The Neumann gap of a polyomino of 17 squares

· · A · B ·
· · C · D ·
E F G · H I
· · J K L ·
M N O P · ·
· · Q · · ·

With ∂ψ/∂n = 0 on the boundary of these 17 unit squares, the continuum −∇² has λ₁ = 0. Bound λ₂. Does the Payne–Weinberger bound for convex regions survive?

Bounds are rounded outwards (lower ones down, upper ones up). Widths and ratios come from the printed bounds.

Let m be the mean of ψ on a square. Over adjacent pairs, Σ(m − m′)² ≤ ∫|∇ψ|², and the variance within the squares is at most ∫|∇ψ|²/π². Adding the variances between and within them gives 1/λ₂ ≤ 1/a + 1/π², where a is the gap of the squares' graph Laplacian.

Dropping KP leaves a tree. Join every pair of squares by its path. By Cauchy–Schwarz, 17/a is at most the largest total length of the paths through one link.

link | smaller side | sizes | each side's summed distances to it | total length
JK | BDHIKL | 6, 11 | 13, 21 | 6×11 + 11×13 + 6×21 = 335
KL | BDHIL | 5, 12 | 8, 32 | 5×12 + 12×8 + 5×32 = 316
HL | BDHI | 4, 13 | 4, 44 | 4×13 + 13×4 + 4×44 = 280
GJ | ACEFG | 5, 12 | 6, 29 | 5×12 + 12×6 + 5×29 = 277
JO | MNOPQ | 5, 12 | 5, 30 | 5×12 + 12×5 + 5×30 = 270
DH | BD | 2, 15 | 1, 58 | 2×15 + 15×1 + 2×58 = 161
CG | AC | 2, 15 | 1, 44 | 2×15 + 15×1 + 2×44 = 133
FG | EF | 2, 15 | 1, 44 | 2×15 + 15×1 + 2×44 = 133
NO | MN | 2, 15 | 1, 44 | 2×15 + 15×1 + 2×44 = 133
BD | B | 1, 16 | 0, 73 | 16 + 73 = 89
HI | I | 1, 16 | 0, 60 | 16 + 60 = 76
AC | A | 1, 16 | 0, 59 | 16 + 59 = 75
EF | E | 1, 16 | 0, 59 | 16 + 59 = 75
MN | M | 1, 16 | 0, 59 | 16 + 59 = 75
OP | P | 1, 16 | 0, 46 | 16 + 46 = 62
OQ | Q | 1, 16 | 0, 46 | 16 + 46 = 62

So a ≥ 17/335 and λ₂ ≥ 0.0504. The full Laplacian has the diagonal (1, 1, 2, 2, 1, 2, 3, 3, 1, 3, 3, 2, 1, 2, 4, 2, 1). With 0.0926 taken off it, the pivots are 0.907, 0.907, 0.805, 0.805, 0.907, 0.805, 0.424, 1.67, 0.307, 0.549, 1.09, −0.788, 0.907, 0.805, 1.36, 1.69, 0.0085. Only L's is negative, so a > 0.0926 and λ₂ ≥ 0.0917. From above, try a bilinear ψ with these corner values:

  ·   · −15 −15  21  21   ·
  ·   · −14 −14  20  20   ·
−13 −12 −11 −11  16  15  14
−13 −12  −8  −4   7  12  15
 −4  −3  −3  −1   3   8   ·
 −4  −4  −2  −1   0   ·   ·
  ·   ·  −2  −2   ·   ·   ·

Summed from A to Q, ∫|∇ψ|² = (6 + 6 + 54 + 124 + 6 + 60 + 190 + 276 + 28 + 154 + 388 + 246 + 4 + 10 + 16 + 60 + 4)/6 = 272, ∫ψ² = (7572 + 15132 + 5652 + 11404 + 5628 + 4188 + 2692 + 5754 + 7066 + 652 + 238 + 2148 + 508 + 328 + 118 + 30 + 112)/36 = 11537/6 and ∫ψ = 3/4. Without its mean, ψ gives λ₂ ≤ 0.142. On triangles of diameter h, Crouzeix–Raviart elements with Liu's correction, and conforming linear ones, give these lower and upper bounds:

h | edges | lower | upper | width/upper | time
1 | 119 | 0.105 | 0.146 | 28% | 10 ms
1/2 | 442 | 0.115 | 0.132 | 13% | 20 ms
1/4 | 1700 | 0.1204 | 0.1268 | 5.0% | 40 ms
1/8 | 6664 | 0.1222 | 0.1248 | 2.1% | 0.3 s (also bounding λ₃ to λ₆)

The farthest corners are 5 apart across and 5 in height. For a convex region, Payne and Weinberger would give λ₂ ≥ π²/50 = 0.197. Here that is false: it is 1.58 times the upper bound 0.1248, and the bilinear trial state already refutes it.